# Turning a rounded numerical certificate into a proof: one C–C σ bond and one lone pair of malonaldehyde enol with its O1–C2–C3–C4 dihedral at 0°

Malonaldehyde enol (C₃H₄O₂, SMILES O=C/C=C\O, with its heavy atoms numbered from the left), turned about its C2–C3 bond so that the dihedral O1–C2–C3–C4 is 0° (from 180°). Bond lengths in Å: C2–C3 1.45. We keep 4 electrons in 3 delocalized RHF/6-31G orbitals, named by their main parts, and freeze the other 34. Filled in the mean field: 1 = sp(O1) − sp(C2→C3) − sp(C3→C2), 2 = sp(O1) + sp(C2→C3) + sp(C3→C2). Empty: 3 = sp(C2→C3) − sp(C3→C2).

H = Σ h_pq E_pq + ½ Σ (pq|rs) (E_pq E_rs − δ_qr E_ps), where E_pq = a†_p↑ a_q↑ + a†_p↓ a_q↓. It is defined by these rounded integrals, in units of 5 millihartree, with h_pq = h_qp and (pq|rs) = (qp|rs) = (rs|pq). Any others are zero.
h11 = −437, h22 = −431, h33 = −203, h12 = −15, h13 = 13, h23 = −12
(11|11) = 106, (11|22) = 106, (11|33) = 98, (22|22) = 108, (22|33) = 90, (33|33) = 130
(12|12) = 53, (13|13) = 17, (23|23) = 15
(11|12) = 3, (11|13) = −4, (11|23) = 4, (22|12) = 12, (22|13) = −3, (22|23) = 4, (33|12) = −37, (33|13) = −1, (33|23) = −1
(12|13) = −1, (12|23) = 4, (13|23) = −15

Proved bounds are rounded outwards, and the gaps between them come from the printed numbers. Means, estimates and other approximate numbers below are rounded one at a time, so a list of them can miss its exact total in the last digit, and one that shows as zero may just be small.

Let E be the lowest energy of 4 electrons with total spin 0. A numerical solver can find a sum of squares that nearly equals H − L, but its output is inexact, so it proves nothing as it stands. The aim is to repair it while giving up as little of L as possible. We keep very few digits here, so that the cost of each step shows.

## A trial state

H is small enough to diagonalize numerically, so we use the ground state and its energy to choose a short trial state, allowing up to nine configurations and 30 determinants in all. For an upper bound, mix these configurations, where |↑↓2⟩ means a†_1↑ a†_2↓ a†_3↑ a†_3↓ acting on the vacuum, and so on:
φ1 = |220⟩
φ2 = |↑↓2⟩ − |↓↑2⟩
φ3 = |022⟩
φ4 = |202⟩
The determinant |220⟩ has the energy −2·437 − 2·431 + 106 + 108 + 4·106 − 2·53 = −1204. By the Slater–Condon rules, the lower triangle of ⟨φi|H + 1204|φj⟩ is
φ1: 0
φ2: 30, 1126
φ3: 17, −124, 504
φ4: 15, −142, 53, 518
Take ψ = 200 φ1 − 7 φ2 − 8 φ3 − 7 φ4. Then ⟨ψ|H + 1204|ψ⟩ = −89456 and ⟨ψ|ψ⟩ = 40211, so E ≤ −1204 − 89456/40211 ≤ −1206.22.

## The solver's answer

Let e_pqrs = E_pq E_rs − δ_qr E_ps, n_p = E_pp and T_pq = E_pq + E_qp, with numbers in place of subscripts, as in e1123, let N count the electrons, and let S² be the square of their total spin. P_pp = a_p↓ a_p↑ and P_pq = a_q↓ a_p↑ + a_p↓ a_q↑ remove singlet pairs. R_pq = (√2 a_q↑ a_p↑, a_q↓ a_p↑ + a_q↑ a_p↓, √2 a_q↓ a_p↓) removes a triplet pair. S_pq = ½ a_p† σ a_q, with σ the Pauli matrices, is a spin vector. Products of vectors are summed over their components. We give the solver a small penalty, refined over three runs, that favours using fewer operators. The solver says that H − L ≈ Σ G_XY X†Y + Z, with L = −1206.25, where
Z = (N − 4)(−235.4 + 28.5 n1 + 20.4 n2 + 38 n3 − 0.5 T12 − 4.9 T13 + 2.8 T23) + 8.4 S²
vanishes on the states in question. G should be positive semidefinite, which would make the first part a sum of squares. It has these blocks, shown by their lower triangles.

Block 1:
P11: 0.1
P22: 0.1, 0.1
P33: 2.6, 2.4, 65.8
P12: −0.1, −0.1, −2.2, 0.1
P13: 0, 0, 1, 0, 0
P23: 0, 0, −1.1, 0, 0, 0

Block 2:
R13: 41.4
R23: −39.2, 37

Block 3:
P11†: 61.5
P22†: 52.8, 79.7
P33†: 4.1, 4.1, 0.6
P12†: 3.6, 12.6, −3.5, 61.2
P13†: 1.2, 2.2, 0.1, 0.8, 0.1
P23†: 0.8, 1.1, −0.1, 2, 0, 0.1

Block 4:
n1: 0
E12: 0, 0
E13: −0.3, −1.7, 69.3
E21: 0, 0, −1.6, 0.1
n2: 0, 0, −0.2, 0, 0
E23: 0.4, 1.7, −55.3, 1.8, 0.1, 60.7
E31: 0, −0.1, 4.6, −0.1, 0, −4.3, 0.3
E32: 0, 0.1, −4.3, 0.1, 0, 4, −0.3, 0.3
n3: 0, −0.1, 2.4, −0.1, 0, −2.4, 0.2, −0.2, 0.1

Block 5:
S13: 11.6
S22: −0.1, 0
S23: −5.6, 0, 2.7
S31: −0.7, 0, 0.3, 0
S32: 0.6, 0, −0.3, 0, 0
S33: −0.2, 0, 0.1, 0, 0, 0

## What is wrong with it

First, the identity isn't exact. To find the error ε = H − L − Z − Σ G X†Y, put everything in normal order, using
P_pr†P_qs = e_pqrs + e_psrq, halved for each P with two equal indices
R_pr†R_qs = e_pqrs − e_psrq
E_qp†E_rs = e_pqrs + δ_qr E_ps
S_qp†S_rs = ¾ δ_qr E_ps − ¼ e_pqrs − ½ e_psrq
The adjoints of P and R give the same two-electron terms, along with one-electron terms and constants from their commutators. An operator and its adjoint have the same mean in a real state, so we count them together. For example, here are a few coefficients in H, less those in Z and in each block that has them:
e1233: −74 + 1 + 78.4 + 0.4 − 5.6 = 0.2
e1313: 17 − 2.6 − 4.1 − 9.2 − 1.05 = 0.05
e1333: −2 + 9.8 − 2 − 0.2 − 5.2 − 0.3 = 0.1
e2332: 15 + 8.4 + 37 − 0.1 − 61 + 0.675 = −0.025
e2333: −2 − 5.6 + 2.2 + 0.2 + 5.2 + 0.15 = 0.15
Altogether,
ε = 0.05 − 0.2 E13 + 0.075 E33 + 0.1 e1212 − 0.2 e1213 + 0.1 e1223 + 0.2 e1233 + 0.05 e1313 + 0.15 e1322 − 0.05 e1323 + 0.1 e1333 + 0.05 e2233 + 0.05 e2323 − 0.025 e2332 + 0.15 e2333

Second, an optimal G has eigenvalues at zero, and rounding pushes some of them below it. The blocks' lowest eigenvalues, rounded down and checked exactly, are −0.101, −0.062, −0.015, −0.124 and −0.086.

## The crudest repair

The mean of each E is at most 2 in size, and that of each e at most 4. Adding up the sizes of the coefficients gives ε ≥ 0.05 − 2·0.275 − 4·1.225 = −5.4. A block whose lowest eigenvalue is −η is at least −η Σ X†X, and each X†X is at most its largest eigenvalue:
block 1: Σ X†X ≤ 1 + 1 + 1 + 2 + 2 + 2 = 9
block 2: Σ X†X ≤ 6 + 6 = 12
block 3: Σ X†X ≤ 1 + 1 + 1 + 2 + 2 + 2 = 9
block 4: Σ X†X ≤ 4 + 2 + 2 + 2 + 4 + 2 + 2 + 2 + 4 = 24
block 5: Σ X†X ≤ 1.5 + 0.75 + 1.5 + 1.5 + 1.5 + 0.75 = 7.5
So E ≥ −1206.25 − 5.4 − 9·0.101 − 12·0.062 − 9·0.015 − 24·0.124 − 7.5·0.086 = −1217.059.

## Using the number of pairs

That allows every term of ε to be as bad as the limits of 2 and 4 permit, all at once, although its mean in ψ is only about 0.04. A better way is to treat ε like a Hamiltonian. For a fixed number of particles it is a constant plus a sum over pairs, with its one-particle part shared among each particle's partners. So it is at least that constant, plus the number of singlet pairs times the lowest singlet eigenvalue of that two-particle matrix, and the same for triplets. Here the electrons form 3 singlet and 3 triplet pairs, and the 2 holes 1 and 0. With the eigenvalues rounded down,
by electrons, ε ≥ 0.05 − 3·0.21 − 3·0.045 = −0.715
by holes, ε ≥ 0.45 − 0.555 = −0.105

The same method applies to the sum of the terms −η Σ X†X, whose mean in ψ is about −2.17. By electrons, it is at least −0.135 − 3·0.763 − 3·0.159 = −2.901. By holes, it is at least −3.141 + 0.552 = −2.589. So E ≥ −1206.25 − 0.105 − 2.589 = −1208.944.

## Letting the pair blocks absorb the errors

An error only matters in the directions where G is nearly zero. Elsewhere G can absorb it for nothing. The blocks of P and R are themselves a two-particle matrix for electrons, and those of their adjoints are one for holes. So add ε, and the terms −η Σ X†X of all the other blocks, to one of these before taking its lowest eigenvalues.
With blocks 1 and 2, by electrons, the sum is at least −0.085 − 3·0.647 − 3·0.036 = −2.134.
With block 3, by holes, the sum is at least −2.691 + 0.408 = −2.283.
So E ≥ −1206.25 − 2.134 = −1208.384.
We try the remaining repairs only by electrons.

## Raising only the cheap diagonal entries

Adding η to every diagonal entry of a block costs η times the mean of Σ X†X. It may be cheaper to raise only the entries that its negative directions need, and among those to prefer an X†X with a small mean in ψ.
In block 3 the means are about 0.00, 0.00, 0.99, 0.00, 0.00 and 0.00. Adding 0.01 for P13† and 0.03 for P23† makes it positive.
In block 4 the means are about 3.99, 0.01, 0.01, 0.01, 3.99, 0.00, 1.99, 1.99 and 0.02. Adding 0.05 for n1, 0.37 for E12, 0.27 for E21, 0.02 for n2, 0.11 for E31, 0.07 for E32 and 0.16 for n3 makes it positive.
In block 5 the means are about 0.00, 0.00, 0.00, 1.49, 1.49 and 0.00. Adding 0.09 for S22, 0.14 for S23, 0.1 for S31, 0.07 for S32 and 0.08 for S33 makes it positive.
With these in place of the terms in η, the sum by electrons is at least −0.03 − 3·0.946 − 3·0.101 = −3.171. So E ≥ −1206.25 − 3.171 = −1209.421.

## Writing out the squares instead

Another way to make a block positive is to write it as explicit squares. Complete the square on its largest diagonal entry, round the coefficients, and repeat until only rounding errors are left. Squares are positive however they are rounded, and what is left of the block joins ε.
block 3: 79.7|P22† + 0.66 P11† + 0.05 P33† + 0.16 P12† + 0.03 P13† + 0.01 P23†|² + 59.2|P12† − 0.08 P11† − 0.07 P33† + 0.01 P13† + 0.03 P23†|² + 26.4|P11† + 0.04 P33† − 0.01 P13† + 0.02 P23†|²
block 4: 69.3|E13 − 0.02 E12 − 0.02 E21 − 0.8 E23 + 0.07 E31 − 0.06 E32 + 0.03 n3|² + 16.3|E23 + 0.02 n1 + 0.04 E12 + 0.04 E21 + 0.01 n2 − 0.03 E31 + 0.04 E32 − 0.05 n3|²
block 5: 11.6|S13 − 0.01 S22 − 0.48 S23 − 0.06 S31 + 0.05 S32 − 0.02 S33|²
With no terms in η, the sum by electrons is then at least 0.13739 − 3·1.13 − 3·0.416 = −4.50061. So E ≥ −1206.25 − 4.50061 = −1210.75061.

## What each repair costs

| repair | loss from L, in millihartree |
| --- | --- |
| adding up the sizes | 54.0 |
| counting pairs | 13.5 |
| absorbing the errors | 10.7 |
| raising only the cheap entries | 15.9 |
| writing out the squares | 22.5 |

## Result

So, rounding outwards, −1208.39 ≤ E ≤ −1206.22 is proved for this Hamiltonian. The window is 2.17 wide (about 11 millihartree). Diagonalizing in floating point gives E ≈ −1206.24, which isn't part of the proof.

# The same method for one Cr–N π bond and one Cr–O σ bond of CrON⁻ with its Cr–O bond stretched to 2.20 Å

CrON⁻, linear at the metal, with its Cr–O bond stretched from 1.63 to 2.20 Å. Bond lengths in Å: Cr–N 1.60. We keep 4 electrons in 4 localized RHF/def2-SVP orbitals, and freeze the other 36. Filled in the mean field: 1 = π(Cr–N), 2 = σ(Cr–O). Empty: 3 = σ*(Cr–O), 4 = π*(Cr–N). Only the repulsion integrals that round to at least 20 millihartree in size are kept, and the mean field of the others is included in h.

H = Σ h_pq E_pq + ½ Σ (pq|rs) (E_pq E_rs − δ_qr E_ps), where E_pq = a†_p↑ a_q↑ + a†_p↓ a_q↓. It is defined by these rounded integrals, in millihartree, with h_pq = h_qp and (pq|rs) = (qp|rs) = (rs|pq). Any others are zero.
h11 = −1168, h22 = −1099, h33 = −718, h44 = −947, h14 = −9, h23 = 86
(11|11) = 548, (11|22) = 187, (11|33) = 241, (11|44) = 411, (22|22) = 539, (22|33) = 360, (22|44) = 302, (33|33) = 293, (33|44) = 307, (44|44) = 631
(14|14) = 97, (23|23) = 106
(11|14) = −81, (11|23) = 29, (22|14) = 45, (22|23) = −144, (33|14) = 27, (33|23) = −62, (44|14) = 93, (44|23) = 25

Let E be the lowest energy of 4 electrons with total spin 0.

## A trial state

H is small enough to diagonalize numerically, so we use the ground state and its energy to choose a short trial state, allowing up to nine configurations and 30 determinants in all. For an upper bound, mix these configurations, where |↑20↓⟩ means a†_1↑ a†_2↑ a†_2↓ a†_4↓ acting on the vacuum, and so on:
φ1 = |2200⟩
φ2 = |2020⟩
φ3 = |0202⟩
φ4 = |↑20↓⟩ − |↓20↑⟩
φ5 = |2↑↓0⟩ − |2↓↑0⟩
φ6 = |0022⟩
The determinant |2200⟩ has the energy −2·1168 − 2·1099 + 548 + 539 + 4·187 = −2699. By the Slater–Condon rules, the lower triangle of ⟨φi|H + 2699|φj⟩ is
φ1: 0
φ2: 106, 732
φ3: 97, 0, 985
φ4: 0, 0, 348, 822
φ5: 0, 164, 0, 0, 832
φ6: 0, 97, 106, 0, 0, 1521
Take ψ = 100 φ1 − 15 φ2 − 11 φ3 + 4 φ4 + 3 φ5 + 2 φ6. Then ⟨ψ|H + 2699|ψ⟩ = −276659 and ⟨ψ|ψ⟩ = 10400, so E ≤ −2699 − 276659/10400 ≤ −2725.6.

## The solver's answer

Here we let the solver use only one-electron operators and the P and R. The solver says that H − L ≈ Σ G_XY X†Y + Z, with L = −2729, where
Z = (N − 4)(−682 + 192 n1 + 178 n2 + 175 n3 + 229 n4 + 7 T14 − 53 T23) − 13 S²
vanishes on the states in question. G should be positive semidefinite, which would make the first part a sum of squares. It has these blocks, shown by their lower triangles.

Block 1:
P11: 1
P44: 11, 102
P14: 3, 32, 10

Block 2:
R12: 0
R24: 1, 12

Block 3:
R23: 8

Block 4:
n1: 83
E14: −44, 132
n2: −83, 36, 83
E23: 72, −1, −76, 168
E32: 11, 0, −11, 26, 4
n3: −63, 18, 64, −63, −9, 50
E41: −5, 18, 4, 0, 0, 2, 2
n4: 60, −8, −61, 67, 10, −49, −1, 49

Block 5:
S11: 15
S14: 63, 306
S22: 1, 0, 1
S23: −1, 0, 6, 257
S32: 0, 0, −1, −36, 5
S33: 13, 0, 6, −96, 11, 117
S41: −7, −34, 0, 0, 0, 0, 4
S44: −17, −94, 1, −1, 0, 13, 10, 31

Block 6:
S12: 46
S13: 2, 0
S42: 2, 0, 0
S43: −1, 0, 0, 0

## What is wrong with it

First, the identity isn't exact.
For example, here are a few coefficients in H, less those in Z and in each block that has them:
e1441: 97 − 13 − 10 − 134 + 60.5 = 0.5
e2233: 360 − 359.5 − 8 − 128 + 134 = −1.5
e2244: 302 − 413.5 − 12 + 122 + 0.5 = −1
e2332: 106 − 13 + 8 − 172 + 71.5 = 0.5
e2333: −124 + 106 + 144 − 127.5 = −1.5
Altogether,
ε = 1 + 0.5 E11 + 4.5 E14 + 0.75 E22 − 4.5 E23 + 0.25 E33 − 2 E44 − 0.5 e1123 − 0.5 e1221 − e1224 − 0.5 e1234 − e1414 + e1432 + 0.5 e1441 − 0.5 e2222 − 0.5 e2223 − 1.5 e2233 − e2244 + 0.5 e2332 − 1.5 e2333 + 1.5 e2344 − e2443 − 0.5 e3333 + e3344

Second, an optimal G has eigenvalues at zero, and rounding pushes some of them below it. The blocks' lowest eigenvalues, rounded down and checked exactly, are −0.53, −0.09, 8, −0.92, −0.45 and −0.2.

## The crudest repair

Adding up the sizes of the coefficients gives ε ≥ 1 − 2·12.5 − 4·14.5 = −82. A block whose lowest eigenvalue is −η is at least −η Σ X†X, and each X†X is at most its largest eigenvalue:
block 1: Σ X†X ≤ 1 + 1 + 2 = 4
block 2: Σ X†X ≤ 6 + 6 = 12
block 4: Σ X†X ≤ 4 + 2 + 4 + 2 + 2 + 4 + 2 + 4 = 24
block 5: Σ X†X ≤ 0.75 + 1.5 + 0.75 + 1.5 + 1.5 + 0.75 + 1.5 + 0.75 = 9
block 6: Σ X†X ≤ 1.5 + 1.5 + 1.5 + 1.5 = 6
So E ≥ −2729 − 82 − 4·0.53 − 12·0.09 − 24·0.92 − 9·0.45 − 6·0.2 = −2841.53.

## Using the number of pairs

That allows every term of ε to be as bad as the limits of 2 and 4 permit, all at once, although its mean in ψ is only about 3.6. A better way is to treat ε like a Hamiltonian. Here the electrons form 3 singlet and 3 triplet pairs, and the 4 holes 3 and 3. With the eigenvalues rounded down,
by electrons, ε ≥ 1 − 3·3.26 − 3·2.43 = −16.07
by holes, ε ≥ −9 − 3·1.77 − 3·0.87 = −16.92

The same method applies to the sum of the terms −η Σ X†X, whose mean in ψ is about −13.7. By electrons, it is at least −3·3.91 − 3·1.91 = −17.46. By holes, it is at least −17.92 − 3·0.77 + 3·1.17 = −16.72. So E ≥ −2729 − 16.07 − 16.72 = −2761.79.

## Letting the pair blocks absorb the errors

The blocks of P and R are themselves a two-particle matrix for electrons, and those of their adjoints are one for holes. So add ε, and the terms −η Σ X†X of all the other blocks, to one of these before taking its lowest eigenvalues.
With blocks 1, 2 and 3, by electrons, the sum is at least 1 − 3·6.3 − 3·2.53 = −25.49.
So E ≥ −2729 − 25.49 = −2754.49.

## Raising only the cheap diagonal entries

In block 4 the means are about 3.94, 0.03, 3.91, 0.05, 1.96, 0.09, 1.98 and 0.05. Adding 1.3 for n1, 0.9 for E32, 0.6 for n3, 0.8 for E41 and 2.5 for n4 makes it positive.
In block 5 the means are about 0.00, 0.02, 0.00, 0.03, 1.46, 0.00, 1.48 and 0.00. Adding 0.6 for S11, 0.8 for S22, 0.3 for S32 and 1.4 for S44 makes it positive.
In block 6 the means are about 0.02, 0.00, 1.45 and 0.03. Adding 0.5 for S13, 0.2 for S42 and 0.2 for S43 makes it positive.
With these in place of the terms in η, the sum by electrons is at least 1 − 3·4.92 − 3·2.24 = −20.48. So E ≥ −2729 − 20.48 = −2749.48.

## Writing out the squares instead

block 4: 168|E23 + 0.43 n1 − 0.01 E14 − 0.45 n2 + 0.15 E32 − 0.38 n3 + 0.4 n4|² + 132|E14 − 0.33 n1 + 0.27 n2 + 0.13 n3 + 0.14 E41 − 0.06 n4|² + 39.4|n2 − 0.98 n1 + 0.01 E32 + 0.78 n3 − 0.03 E41 − 0.73 n4|²
block 5: 306|S14 + 0.21 S11 − 0.11 S41 − 0.31 S44|² + 257|S23 + 0.02 S22 − 0.14 S32 − 0.37 S33|² + 81.8|S33 + 0.16 S11 + 0.1 S22 − 0.03 S32 + 0.16 S44|²
block 6: 46|S12 + 0.04 S13 + 0.04 S42 − 0.02 S43|²
With no terms in η, the sum by electrons is then at least 1 − 3·4.29 − 3·1.03 = −14.96. So E ≥ −2729 − 14.96 = −2743.96.

## What each repair costs

| repair | loss from L, in millihartree |
| --- | --- |
| adding up the sizes | 113 |
| counting pairs | 32.8 |
| absorbing the errors | 25.5 |
| raising only the cheap entries | 20.5 |
| writing out the squares | 15.0 |

## Result

So, rounding outwards, −2744.0 ≤ E ≤ −2725.6 is proved for this Hamiltonian. The window is 18.4 millihartree wide. Diagonalizing in floating point gives E ≈ −2726.0, which isn't part of the proof.

# The same method for 4 electrons in 4 orbitals of CrON⁻ with its Cr–O bond stretched to 2.60 Å

CrON⁻, linear at the metal, with its Cr–O bond stretched from 1.63 to 2.60 Å. Bond lengths in Å: Cr–N 1.60. We keep 4 electrons in 4 localized RHF/def2-SVP orbitals, and freeze the other 36. Filled in the mean field: 1 = π(Cr–N), 2 = σ(O–Cr–N). Empty: 3 = σ*(Cr–O), 4 = π*(Cr–N). Only the repulsion integrals that round to at least 20 millihartree in size are kept, and the mean field of the others is included in h.

H = Σ h_pq E_pq + ½ Σ (pq|rs) (E_pq E_rs − δ_qr E_ps), where E_pq = a†_p↑ a_q↑ + a†_p↓ a_q↓. It is defined by these rounded integrals, in millihartree, with h_pq = h_qp and (pq|rs) = (qp|rs) = (rs|pq). Any others are zero.
h11 = −1330, h22 = −1078, h33 = −623, h44 = −1040, h14 = 23, h23 = −41
(11|11) = 546, (11|22) = 274, (11|33) = 194, (11|44) = 422, (22|22) = 333, (22|33) = 330, (22|44) = 340, (33|33) = 437, (33|44) = 249, (44|44) = 648
(14|14) = 104, (23|23) = 106
(11|14) = −81, (11|23) = 43, (22|14) = 29, (22|23) = −45, (33|14) = 24, (33|23) = −136, (44|14) = 96, (44|23) = 57

Let E be the lowest energy of 4 electrons with total spin 0.

## A trial state

H is small enough to diagonalize numerically, so we use the ground state and its energy to choose a short trial state, allowing up to nine configurations and 30 determinants in all. For an upper bound, mix these configurations, where |↑20↓⟩ means a†_1↑ a†_2↑ a†_2↓ a†_4↓ acting on the vacuum, and so on:
φ1 = |2200⟩
φ2 = |2020⟩
φ3 = |0202⟩
φ4 = |↑20↓⟩ − |↓20↑⟩
φ5 = |2↑↓0⟩ − |2↓↑0⟩
φ6 = |0022⟩
The determinant |2200⟩ has the energy −2·1330 − 2·1078 + 546 + 333 + 4·274 = −2841. By the Slater–Condon rules, the lower triangle of ⟨φi|H + 2841|φj⟩ is
φ1: 0
φ2: 106, 694
φ3: 104, 0, 946
φ4: 0, 0, 354, 804
φ5: 0, −182, 0, 0, 796
φ6: 0, 104, 106, 0, 0, 1596
Take ψ = 100 φ1 − 16 φ2 − 13 φ3 + 5 φ4 − 3 φ5 + 2 φ6. Then ⟨ψ|H + 2841|ψ⟩ = −314074 and ⟨ψ|ψ⟩ = 10497, so E ≤ −2841 − 314074/10497 ≤ −2870.9.

## The solver's answer

Here we let the solver use only one-electron operators and the P and R. The solver says that H − L ≈ Σ G_XY X†Y + Z, with L = −2871.9, where
Z = (N − 4)(−718 + 221 n1 + 143 n2 + 63 n3 + 268 n4 − 10 T14 + 2 T23) − 11 S²
vanishes on the states in question. G should be positive semidefinite, which would make the first part a sum of squares. It has these blocks, shown by their lower triangles.

Block 1:
P11: 1
P44: 9, 99
P14: 3, 38, 15

Block 2:
P22: 7
P33: 48, 329
P23: −10, −66, 13

Block 3:
R23: 51

Block 4:
R24: 4

Block 5:
n1: 49
E14: −43, 150
n2: −45, 35, 42
E23: 36, 0, −30, 179
E32: 6, 0, −5, 28, 4
n3: −45, 30, 42, −51, −8, 45
E41: −6, 20, 4, 0, 0, 4, 3
n4: 41, −19, −38, 48, 8, −41, −2, 38

Block 6:
S11: 8
S14: 39, 348
S22: 11, 0, 40
S23: 0, 0, 3, 10
S32: 0, 0, 0, −1, 0
S33: 11, 0, 48, 17, −2, 83
S41: −4, −37, 0, 0, 0, 0, 4
S44: −13, −133, 7, 0, 0, 11, 14, 53

## What is wrong with it

First, the identity isn't exact.
For example, here are a few coefficients in H, less those in Z and in each block that has them:
e2222: 166.5 − 151.25 − 3.5 − 42 + 30 = −0.25
e2223: −90 − 4 + 20 + 70 + 4.5 = 0.5
e2233: 330 − 211.5 − 13 − 51 − 84 + 29 = −0.5
e2244: 340 − 416.5 − 4 + 76 + 3.5 = −1
e2332: 106 − 11 − 13 + 51 − 183 + 50.5 = 0.5
Altogether,
ε = −0.1 − 1.75 E11 − 3.5 E14 + 1.25 E22 + 4.5 E23 − 1.5 E33 + 1.5 E44 + 0.25 e1111 + 2.5 e1114 − 2 e1123 − 0.5 e1414 − 0.5 e1444 − 0.25 e2222 + 0.5 e2223 − 0.5 e2233 − e2244 + 0.5 e2323 + 0.5 e2332 − 3.5 e2333 − 2 e2344

Second, an optimal G has eigenvalues at zero, and rounding pushes some of them below it. The blocks' lowest eigenvalues, rounded down and checked exactly, are −0.16, −0.51, 51, 4, −0.82 and −0.55.

## The crudest repair

Adding up the sizes of the coefficients gives ε ≥ −0.1 − 2·14 − 4·14.5 = −86.1. A block whose lowest eigenvalue is −η is at least −η Σ X†X, and each X†X is at most its largest eigenvalue:
block 1: Σ X†X ≤ 1 + 1 + 2 = 4
block 2: Σ X†X ≤ 1 + 1 + 2 = 4
block 5: Σ X†X ≤ 4 + 2 + 4 + 2 + 2 + 4 + 2 + 4 = 24
block 6: Σ X†X ≤ 0.75 + 1.5 + 0.75 + 1.5 + 1.5 + 0.75 + 1.5 + 0.75 = 9
So E ≥ −2871.9 − 86.1 − 4·0.16 − 4·0.51 − 24·0.82 − 9·0.55 = −2985.31.

## Using the number of pairs

That allows every term of ε to be as bad as the limits of 2 and 4 permit, all at once, although its mean in ψ is only about −1.3. A better way is to treat ε like a Hamiltonian. Here the electrons form 3 singlet and 3 triplet pairs, and the 4 holes 3 and 3. With the eigenvalues rounded down,
by electrons, ε ≥ −0.1 − 3·2.6 − 3·1.42 = −12.16
by holes, ε ≥ −8.1 − 3·1.27 + 3·0.02 = −11.85

The same method applies to the sum of the terms −η Σ X†X, whose mean in ψ is about −12.2. By electrons, it is at least −3·3.48 − 3·1.65 = −15.39. By holes, it is at least −15.8 − 3·0.62 + 3·0.99 = −14.69. So E ≥ −2871.9 − 11.85 − 14.69 = −2898.44.

## Letting the pair blocks absorb the errors

The blocks of P and R are themselves a two-particle matrix for electrons, and those of their adjoints are one for holes. So add ε, and the terms −η Σ X†X of all the other blocks, to one of these before taking its lowest eigenvalues.
With blocks 1, 2, 3 and 4, by electrons, the sum is at least −0.1 − 3·4.42 − 3·3.03 = −22.45.
So E ≥ −2871.9 − 22.45 = −2894.35.

## Raising only the cheap diagonal entries

In block 5 the means are about 3.92, 0.04, 3.90, 0.05, 1.95, 0.10, 1.97 and 0.07. Adding 0.5 for n2, 0.5 for E32, 2.5 for n3, 1.2 for E41 and 3.3 for n4 makes it positive.
In block 6 the means are about 0.00, 0.02, 0.00, 0.04, 1.46, 0.00, 1.47 and 0.00. Adding 0.9 for S11, 0.8 for S22, 0.3 for S32, 0.1 for S41 and 2.2 for S44 makes it positive.
With these in place of the terms in η, the sum by electrons is at least −0.1 − 3·4.03 − 3·3.14 = −21.61. So E ≥ −2871.9 − 21.61 = −2893.51.

## Writing out the squares instead

block 5: 179|E23 + 0.2 n1 − 0.17 n2 + 0.16 E32 − 0.28 n3 + 0.27 n4|² + 150|E14 − 0.29 n1 + 0.23 n2 + 0.2 n3 + 0.13 E41 − 0.13 n4|² + 29.2|n1 − 0.99 n2 + 0.01 E32 − 0.9 n3 − 0.01 E41 + 0.88 n4|²
block 6: 348|S14 + 0.11 S11 − 0.11 S41 − 0.38 S44|² + 83|S33 + 0.13 S11 + 0.58 S22 + 0.2 S23 − 0.02 S32 + 0.13 S44|² + 12.1|S22 + 0.39 S11 − 0.55 S23 + 0.08 S32 + 0.06 S44|² + 3.02|S23 + 0.14 S11 − 0.04 S32 − 0.58 S44|²
With no terms in η, the sum by electrons is then at least −0.1 − 3·1.98 − 3·0.61 = −7.87. So E ≥ −2871.9 − 7.87 = −2879.77.

## What each repair costs

| repair | loss from L, in millihartree |
| --- | --- |
| adding up the sizes | 113 |
| counting pairs | 26.5 |
| absorbing the errors | 22.5 |
| raising only the cheap entries | 21.6 |
| writing out the squares | 7.87 |

## Result

So, rounding outwards, −2879.8 ≤ E ≤ −2870.9 is proved for this Hamiltonian. The window is 8.9 millihartree wide. Diagonalizing in floating point gives E ≈ −2871.3, which isn't part of the proof.

# The same method for 4 electrons in 4 orbitals of CrON⁻ with its Cr–O bond stretched to 3.75 Å

CrON⁻, linear at the metal, with its Cr–O bond stretched from 1.63 to 3.75 Å. Bond lengths in Å: Cr–N 1.60. We keep 4 electrons in 4 localized RHF/def2-SVP orbitals, and freeze the other 36. Filled in the mean field: 1 = π(Cr–N), 2 = σ(Cr–N). Empty: 3 = σ*(Cr–O), 4 = π*(Cr–N). Only the repulsion integrals that round to at least 20 millihartree in size are kept, and the mean field of the others is included in h.

H = Σ h_pq E_pq + ½ Σ (pq|rs) (E_pq E_rs − δ_qr E_ps), where E_pq = a†_p↑ a_q↑ + a†_p↓ a_q↓. It is defined by these rounded integrals, in millihartree, with h_pq = h_qp and (pq|rs) = (qp|rs) = (rs|pq). Any others are zero.
h11 = −1584, h22 = −1699, h33 = −392, h44 = −1378, h14 = 10, h23 = −88
(11|11) = 537, (11|22) = 429, (11|33) = 132, (11|44) = 433, (22|22) = 503, (22|33) = 176, (22|44) = 505, (33|33) = 641, (33|44) = 163, (44|44) = 638
(12|12) = 25, (14|14) = 113, (23|23) = 20
(11|14) = −78, (11|23) = 31, (22|14) = 34, (22|23) = 27, (33|23) = −86, (44|14) = 95, (44|23) = 33

Let E be the lowest energy of 4 electrons with total spin 0.

## A trial state

H is small enough to diagonalize numerically, so we use the ground state and its energy to choose a short trial state, allowing up to nine configurations and 30 determinants in all. For an upper bound, mix these configurations, where |↑20↓⟩ means a†_1↑ a†_2↑ a†_2↓ a†_4↓ acting on the vacuum, and so on:
φ1 = |2200⟩
φ2 = |0202⟩
φ3 = |↑20↓⟩ − |↓20↑⟩
The determinant |2200⟩ has the energy −2·1584 − 2·1699 + 537 + 503 + 4·429 − 2·25 = −3860. By the Slater–Condon rules, the lower triangle of ⟨φi|H + 3860|φj⟩ is
φ1: 0
φ2: 113, 867
φ3: 0, 346, 784
Take ψ = 50 φ1 − 8 φ2 + 3 φ3. Then ⟨ψ|H + 3860|ψ⟩ = −44464 and ⟨ψ|ψ⟩ = 2582, so E ≤ −3860 − 44464/2582 ≤ −3877.2.

## The solver's answer

Here we let the solver use only one-electron operators and the P and R. The solver says that H − L ≈ Σ G_XY X†Y + Z, with L = −3877.7, where
Z = (N − 4)(−969 + 257 n1 + 249 n2 − 118 n3 + 271 n4 − 9 T14 + 19 T23)
vanishes on the states in question. G should be positive semidefinite, which would make the first part a sum of squares. It has these blocks, shown by their lower triangles.

Block 1:
P11: 1
P44: 8, 118
P14: 5, 76, 49

Block 2:
P22: 0
P33: 13, 874
P23: −1, −90, 9

Block 3:
P34: 7

Block 4:
R13: 0
R34: 1, 8

Block 5:
R23: 90

Block 6:
n1: 14
E14: −42, 134
n2: −12, 34, 9
E23: 11, 0, −11, 130
E32: 0, 0, 0, 2, 0
n3: −4, 9, 3, −10, 0, 1
E41: −7, 21, 5, 0, 0, 1, 3
n4: 9, −25, −7, 13, 0, −3, −4, 6

Block 7:
E12: 0
E21: 5, 51
E24: 0, −3, 0

Block 8:
S11: 5
S14: 39, 330
S22: 0, −4, 10
S23: 0, 0, −27, 124
S32: 0, 0, 0, −2, 0
S33: 0, 3, −1, 7, 0, 0
S41: −5, −42, 1, 0, 0, 0, 5
S44: −10, −87, 1, 0, 0, −1, 11, 23

Block 9:
S12: 1
S21: −10, 108
S24: 1, −7, 0
S31: 0, −1, 0, 0
S34: 0, 1, 0, 0, 0
S42: 0, −1, 0, 0, 0, 0

## What is wrong with it

First, the identity isn't exact.
For example, here are a few coefficients in H, less those in Z and in each block that has them:
e1144: 433 − 528 − 49 − 18 + 162.5 = 0.5
e2223: 54 − 38 + 2 + 22 − 40.5 = −0.5
e2233: 176 − 131 − 9 − 90 − 6 + 61.5 = 1.5
e2333: −172 − 38 + 180 + 20 + 10.5 = 0.5
e3344: 163 − 153 − 7 − 8 + 6 − 0.5 = 0.5
Altogether,
ε = 1.7 − 0.5 E11 − 0.5 E14 − 0.25 E22 + 0.5 E23 − E33 − 0.75 E44 + 0.75 e1111 + e1114 + 1.5 e1122 + e1123 + e1133 + 0.5 e1144 + 1.25 e1221 − 0.5 e1224 − 0.5 e1231 + 0.5 e1234 + e1334 − 0.5 e1422 + e1432 + 1.5 e1433 + 0.75 e1441 + e2222 − 0.5 e2223 + 1.5 e2233 − 0.5 e2244 + e2332 + 0.5 e2333 + 2 e2344 + e2442 + 0.5 e3333 + 0.5 e3344 + 0.25 e4444

Second, an optimal G has eigenvalues at zero, and rounding pushes some of them below it. The blocks' lowest eigenvalues, rounded down and checked exactly, are 0, −0.57, 7, −0.13, 90, −1.35, −0.66, −0.85 and −0.64.

## The crudest repair

Adding up the sizes of the coefficients gives ε ≥ 1.7 − 2·3.5 − 4·22.5 = −95.3. A block whose lowest eigenvalue is −η is at least −η Σ X†X, and each X†X is at most its largest eigenvalue:
block 2: Σ X†X ≤ 1 + 1 + 2 = 4
block 4: Σ X†X ≤ 6 + 6 = 12
block 6: Σ X†X ≤ 4 + 2 + 4 + 2 + 2 + 4 + 2 + 4 = 24
block 7: Σ X†X ≤ 2 + 2 + 2 = 6
block 8: Σ X†X ≤ 0.75 + 1.5 + 0.75 + 1.5 + 1.5 + 0.75 + 1.5 + 0.75 = 9
block 9: Σ X†X ≤ 1.5 + 1.5 + 1.5 + 1.5 + 1.5 + 1.5 = 9
So E ≥ −3877.7 − 95.3 − 4·0.57 − 12·0.13 − 24·1.35 − 6·0.66 − 9·0.85 − 9·0.64 = −4026.61.

## Using the number of pairs

That allows every term of ε to be as bad as the limits of 2 and 4 permit, all at once, although its mean in ψ is only about 7.0. A better way is to treat ε like a Hamiltonian. Here the electrons form 3 singlet and 3 triplet pairs, and the 4 holes 3 and 3. With the eigenvalues rounded down,
by electrons, ε ≥ 1.7 − 3·1.21 − 3·2.37 = −9.04
by holes, ε ≥ 11.7 − 3·3.34 − 3·2.94 = −7.14

The same method applies to the sum of the terms −η Σ X†X, whose mean in ψ is about −21.3. By electrons, it is at least −3·5.76 − 3·3.29 = −27.15. By holes, it is at least −25.44 − 3·1.81 + 3·0.92 = −28.11. So E ≥ −3877.7 − 7.14 − 27.15 = −3911.99.

## Letting the pair blocks absorb the errors

The blocks of P and R are themselves a two-particle matrix for electrons, and those of their adjoints are one for holes. So add ε, and the terms −η Σ X†X of all the other blocks, to one of these before taking its lowest eigenvalues.
With blocks 1, 2, 3, 4 and 5, by electrons, the sum is at least 1.7 − 3·4.59 − 3·4.74 = −26.29.
So E ≥ −3877.7 − 26.29 = −3903.99.

## Raising only the cheap diagonal entries

In block 6 the means are about 3.88, 0.06, 4.00, 0.00, 2.00, 0.00, 1.95 and 0.11. Adding 0.8 for n1, 1.5 for n2, 0.2 for E32, 4.5 for n3, 1.5 for E41 and 2.2 for n4 makes it positive.
In block 7 the means are about 0.06, 0.00 and 0.00. Adding 0.8 for E12 and 0.6 for E24 makes it positive.
In block 8 the means are about 0.01, 0.04, 0.00, 0.00, 1.50, 0.00, 1.45 and 0.01. Adding 0.4 for S11, 0.2 for S32, 1.8 for S33, 0.5 for S41 and 0.2 for S44 makes it positive.
In block 9 the means are about 0.04, 0.00, 0.00, 1.46, 0.04 and 1.46. Adding 0.5 for S12, 0.8 for S24, 0.1 for S31, 0.2 for S34 and 0.1 for S42 makes it positive.
With these in place of the terms in η, the sum by electrons is at least 1.7 − 3·4.23 − 3·3.6 = −21.79. So E ≥ −3877.7 − 21.79 = −3899.49.

## Writing out the squares instead

block 6: 134|E14 − 0.31 n1 + 0.25 n2 + 0.07 n3 + 0.16 E41 − 0.19 n4|² + 130|E23 + 0.08 n1 − 0.08 n2 + 0.02 E32 − 0.08 n3 + 0.1 n4|²
block 7: 51|E21 + 0.1 E12 − 0.06 E24|²
block 8: 330|S14 + 0.12 S11 − 0.01 S22 + 0.01 S33 − 0.13 S41 − 0.26 S44|² + 124|S23 − 0.22 S22 − 0.02 S32 + 0.06 S33|² + 3.97|S22 + 0.1 S11 − 0.14 S32 + 0.17 S33 + 0.14 S41 + 0.04 S44|²
block 9: 108|S21 − 0.09 S12 − 0.06 S24 − 0.01 S31 + 0.01 S34 − 0.01 S42|²
With no terms in η, the sum by electrons is then at least 1.7 − 3·2.03 − 3·2.84 = −12.91. So E ≥ −3877.7 − 12.91 = −3890.61.

## What each repair costs

| repair | loss from L, in millihartree |
| --- | --- |
| adding up the sizes | 149 |
| counting pairs | 34.3 |
| absorbing the errors | 26.3 |
| raising only the cheap entries | 21.8 |
| writing out the squares | 12.9 |

## Result

So, rounding outwards, −3890.7 ≤ E ≤ −3877.2 is proved for this Hamiltonian. The window is 13.5 millihartree wide. Diagonalizing in floating point gives E ≈ −3877.6, which isn't part of the proof.